Young-diagram inequalities for an SU(5) strip with three sites, one triangle and one square per cell

For each n ∈ ℤ, the sites aₙ, bₙ and cₙ have five states (colours), P swaps two sites, and

H = Σₙ [P(aₙ, bₙ) + P(bₙ, aₙ₊₁) + P(aₙ, cₙ) + P(cₙ, aₙ₊₁) + P(bₙ, bₙ₊₁)].

Bound the ground-state energy per cell, e, in exact rationals.

Bounds are rounded outwards (lower ones down, upper ones up), but values after ≈ are rounded to the nearest. The gap and percentages come from the printed bounds.

Averaged over n, let x = ⟨P(aₙ, bₙ) + P(bₙ, aₙ₊₁)⟩/2, y = ⟨P(aₙ, cₙ) + P(cₙ, aₙ₊₁)⟩/2 and z = ⟨P(bₙ, bₙ₊₁)⟩, so that e = 2x + 2y + z. A block here is two groups of sites, with one coupling inside each and one between them. The sum P(A) of all swaps in a group equals Σ(column − row) over the boxes of its Young diagram, which has at most five rows and is written by row lengths. The swaps across are P(A; B) = P(A ∪ B) − P(A) − P(B), and α⊗β → γ gives the diagrams of A, B and A ∪ B. A block's lowest level, averaged over its images under the lattice's symmetries, is a linear inequality on the means, and a linear program combines these.

Single bonds give x ≥ −1, y ≥ −1 and z ≥ −1, so e ≥ −2 − 2 − 1 = −5. Such blocks of three, four, five or six gain nothing in x, y and z alone.

Bring in the uncoupled p = ⟨P(bₙ, cₙ₊₁) + P(cₙ, bₙ₊₁)⟩/2, which must cancel in the end:
- P(b₁, a₂, a₃, b₃; b₂, c₂) is least for [211]⊗[11] → [21111], at −9 + 2 + 1 = −6, so x + y + z + p ≥ −3.
- 2P(c₁, b₂; a₂) − P(c₁, b₂) is least for [11]⊗[1] → [111], at 2(−3 + 1) − (−1) = −3, tied with [2]⊗[1] → [21], so 2x + 2y − p ≥ −3.
Then e = (2/3)(x + y + z + p) + (2/3)(2x + 2y − p) + (1/3)z ≥ −2 − 2 − 1/3 = −13/3 ≈ −4.3333. An optimal point is x = −5/6, y = −5/6, z = −1, p = −1/3.

Bring in the uncoupled q = ⟨P(bₙ, cₙ)⟩, which must cancel in the end:
- P(b₁, a₂, a₃, b₃; b₂, c₂) − P(b₂, c₂) is least for [1111]⊗[2] → [21111], at (−9 + 6 − 1) − 1 = −5, tied with [211]⊗[11] → [21111], [211]⊗[2] → [2211] and [22]⊗[2] → [222], so 2x + 2y + 2z + 2p − q ≥ −5.
- 2P(a₁, b₁; c₁) − P(a₁, b₁) is least for [11]⊗[1] → [111], at 2(−3 + 1) − (−1) = −3, tied with [2]⊗[1] → [21], so −x + 2y + 2q ≥ −3.
- P(b₁, a₂, c₂, a₃, b₃; b₂) is least for [2111]⊗[1] → [21111], at −9 + 5 = −4, so 2x + 2z + q ≥ −4.
- 2P(c₁, b₂; b₁) − P(c₁, b₂) is least for [11]⊗[1] → [111], at 2(−3 + 1) − (−1) = −3, tied with [2]⊗[1] → [21], so 2z − p + 2q ≥ −3.
Then e = (13/38)(2x + 2y + 2z + 2p − q) + (23/38)(2x + 2y − p) + (1/19)(−x + 2y + 2q) + (3/38)(2x + 2z + q) + (3/38)(2z − p + 2q) ≥ −65/38 − 69/38 − 3/19 − 6/19 − 9/38 = −161/38 ≈ −4.2368. An optimal point is x = −14/19, y = −37/38, z = −31/38, p = −8/19, q = −17/19.

All two-group blocks of up to six among seven consecutive sites (ordered a₁, b₁, c₁, a₂, …), with 13 unknowns, give e ≥ −4.1278 from 10 inequalities, a separate certificate that is not printed. The uncoupled p and q were picked with hindsight, by trying subsets of the means in this program's certificate.

From above, take products of antisymmetrized blocks. A swap is −1 inside one, and between blocks its mean is the chance of equal colours. Periods of 1, 2, 3 and 4 cells were searched.
- Single sites, repeated every two cells: give colour 1 to a₁, a₂, colour 2 to b₁, c₁, c₂ and colour 3 to b₂. Then x = 0, y = 0 and z = 0, so e ≤ 0.
- Pairs, repeated every three cells: antisymmetrize a₁b₁ in colours {1, 2}, c₁a₂ in colours {3, 4}, b₂b₃ in colours {3, 5} and c₂a₃ in colours {1, 2}; give colour 3 to c₃. Then x = (−1 + 1/4 + 4×0)/6 = −1/8, y = (−2×1 + 4×0)/6 = −1/3 and z = (2×0 − 1)/3 = −1/3, so e ≤ −5/4 = −1.25.
- Up to five sites, repeated every four cells: antisymmetrize b₁c₁a₂b₂ in colours {1, 2, 3, 4}, c₂a₃c₃ in colours {1, 2, 5} and b₃a₄b₄c₄a₅ in a singlet. Then x = (2×1/5 − 5×1 + 1/6)/8 = −133/240, y = (−5×1 + 2×1/5 + 1/6)/8 = −133/240 and z = (−2×1 + 2×1/5)/4 = −2/5, so e ≤ −157/60 ≈ −2.6167.

Numerically, weighted clusters of 7 sites certify e ≥ −3.863 (0.1 s for the best cluster tried), and a matrix-product state of bond dimension 32 certifies e ≤ −3.113 (13 s). The gap between the rational bounds −4.1278 (from all two-group blocks) and −157/60 is 1.51, about 37% of the best upper bound's depth below the infinite-temperature energy of 1.

The matrix-product state has x = −0.679, y = −0.664, z = −0.427, p = −0.155 and q = −0.037 (uncertified).